Completing the square for H₉⁸⁺ as a heptagonal bipyramid

Nuclei 1–7 (charge 1) are at height z = 0, 0.92 from the z axis, at azimuths 0°, 360/7°, …, 2160/7°; nucleus 8 (charge 1) is at (0,0,0.96); nucleus 9 (charge 1) is at (0,0,−0.96). They are held fixed. An electron in ℝ³, at distances r₁, …, r₉ from them, has H = −½Δ − 1/r₁ − … − 1/r₉ in atomic units. We bound its ground energy E from below by an inequality that holds point by point.

Bounds are rounded outwards (lower ones down, upper ones up), and the proved floor on W also leaves a small margin. Gaps, and the percentages of them closed, come from the printed numbers.

For any real vector field F, ‖∇ψ + Fψ‖² ≥ 0 shows that E is at least the infimum of W = V + ½div F − ½|F|², V being H's potential. With unit vectors uᵢ pointing away from the nuclei, div uᵢ = 2/rᵢ. So F = u₁ + u₂ + u₃ + u₄ + u₅ + u₆ + u₇ + u₈ + u₉ cancels V exactly, but reaches |F| = 9 far away and proves only E ≥ −40.5.

The point group D₇h makes the sites within {1–7} and {8,9} equivalent. The distances are
site | to 1–7 | to 8,9
1 | 0.798 (×2), 1.44 (×2), 1.79 (×2) | 1.33 (×2)
8 | 1.33 (×7) | 1.92

Keep those cusps but let F = Σ fᵢuᵢ weaken with tᵢ = rᵢ/(rᵢ + 1). Then V + ½div F = Σ [(fᵢ − Zᵢ)/rᵢ + ½uᵢ·∇fᵢ], Zᵢ being the charges. Tuning the coefficients, and then searching among round ones nearby, gives
f₁ = 1 − 1.9t₁ − 3.3t₁² + 0.6t₁(t₂+t₇) + 2.2t₁(t₃+t₆) − 1.2t₁(t₄+t₅) + 0.8t₁(t₈+t₉),
f₈ = 1 − 1.2t₈ − 2.6t₈² + 0.5t₈(t₁+t₂+t₃+t₄+t₅+t₆+t₇) − 1.2t₈t₉,
and the others by symmetry. Far away every t is 1, so Σ fᵢ = 7×0.6 + 2×(−0.5) = 3.2 and W = −5.12. At some nearer points, in floating point, with W from the two rounded columns before it:
point | all tᵢ | all fᵢ | V + ½div F | ½F² | W
centroid | 0.48 0.48 0.48 0.48 0.48 0.48 0.48 0.49 0.49 | 0.44 0.44 0.44 0.44 0.44 0.44 0.44 0.32 0.32 | −7.924 | 0.000 | −7.924
midway 1–2 | 0.29 0.29 0.52 0.61 0.64 0.61 0.52 0.56 0.56 | 0.87 0.87 0.20 0.19 0.52 0.19 0.20 0.11 0.11 | −6.552 | 0.763 | −7.315
midway 1–8 | 0.40 0.47 0.55 0.59 0.59 0.55 0.47 0.40 0.60 | 0.66 0.48 0.28 0.31 0.31 0.28 0.48 0.54 0.13 | −6.951 | 0.929 | −7.880
midway 1–3 | 0.42 0.26 0.42 0.54 0.59 0.59 0.54 0.53 0.53 | 0.54 0.89 0.54 0.17 0.39 0.39 0.17 0.20 0.20 | −7.466 | 0.043 | −7.509
midway 1–4 | 0.47 0.43 0.43 0.47 0.51 0.53 0.51 0.50 0.50 | 0.44 0.55 0.55 0.44 0.38 0.38 0.38 0.30 0.30 | −7.887 | 0.008 | −7.895
At a nucleus W stays finite, but can depend on the direction of approach: −6.67 ± 0.67 at 1 and −7.03 ± 0.57 at 8. The lowest value that a search finds is −7.930, at the distances 0.94, 0.94, 0.94, 0.94, 0.94, 0.94, 0.94, 1.1, 0.78 from the nuclei. Points prove nothing between them, so interval arithmetic covers space, up to symmetry, with about 30000 boxes, and proves W ≥ −7.94 in all of them and beyond. Hence E ≥ −7.94.

W is concave in the coefficients, so tuning them is a convex problem. The proved floors below come from unrounded coefficients, tuned with a penalty on their size and a margin far away to spare boxes; the last column is the optimum without those, on sample points and uncertified. If ten million boxes give no proof, the penalty is raised, and the table counts only the last try. Gaps are measured from the top of −7.68742 ≤ E ≤ −7.68645, which 20 Sturmian shells give in 1.6 s.
terms in fᵢ | coefficients | E ≥ | gap/(−E) | boxes | time | optimum
tᵢ | 2 | −10.2 | 33% | 1000 | 0.6 s | −10.1
up to tᵢ² | 4 | −10.01 | 30% | 4000 | 0.4 s | −9.93
up to tᵢ⁴ | 8 | −8.28 | 7.7% | 20000 | 0.7 s | −8.24
up to tᵢ², tᵢtⱼ | 10 | −7.86 | 2.3% | 300000 | 4.1 s | −7.84
up to tᵢ³, tᵢtⱼ | 12 | −7.734 | 0.62% | 2000000 | 16 s | −7.732
up to tᵢ⁴, tᵢtⱼ, tᵢ²tⱼ, tᵢtⱼ² | 26 | −7.699 | 0.16% | 8000000 | 67 s | −7.692

From the optimum −9.93, two more powers of tᵢ close 75% of the gap, and the products tᵢtⱼ instead close 93%. Leaving out one product and its symmetric partners widens the fourth row's optimal gap by under a fifth for t₁t₂ (0.798 apart), t₁t₃ (1.44 apart), t₁t₄ (1.79 apart), t₁t₈ (1.33 apart) or t₈t₉ (1.92 apart).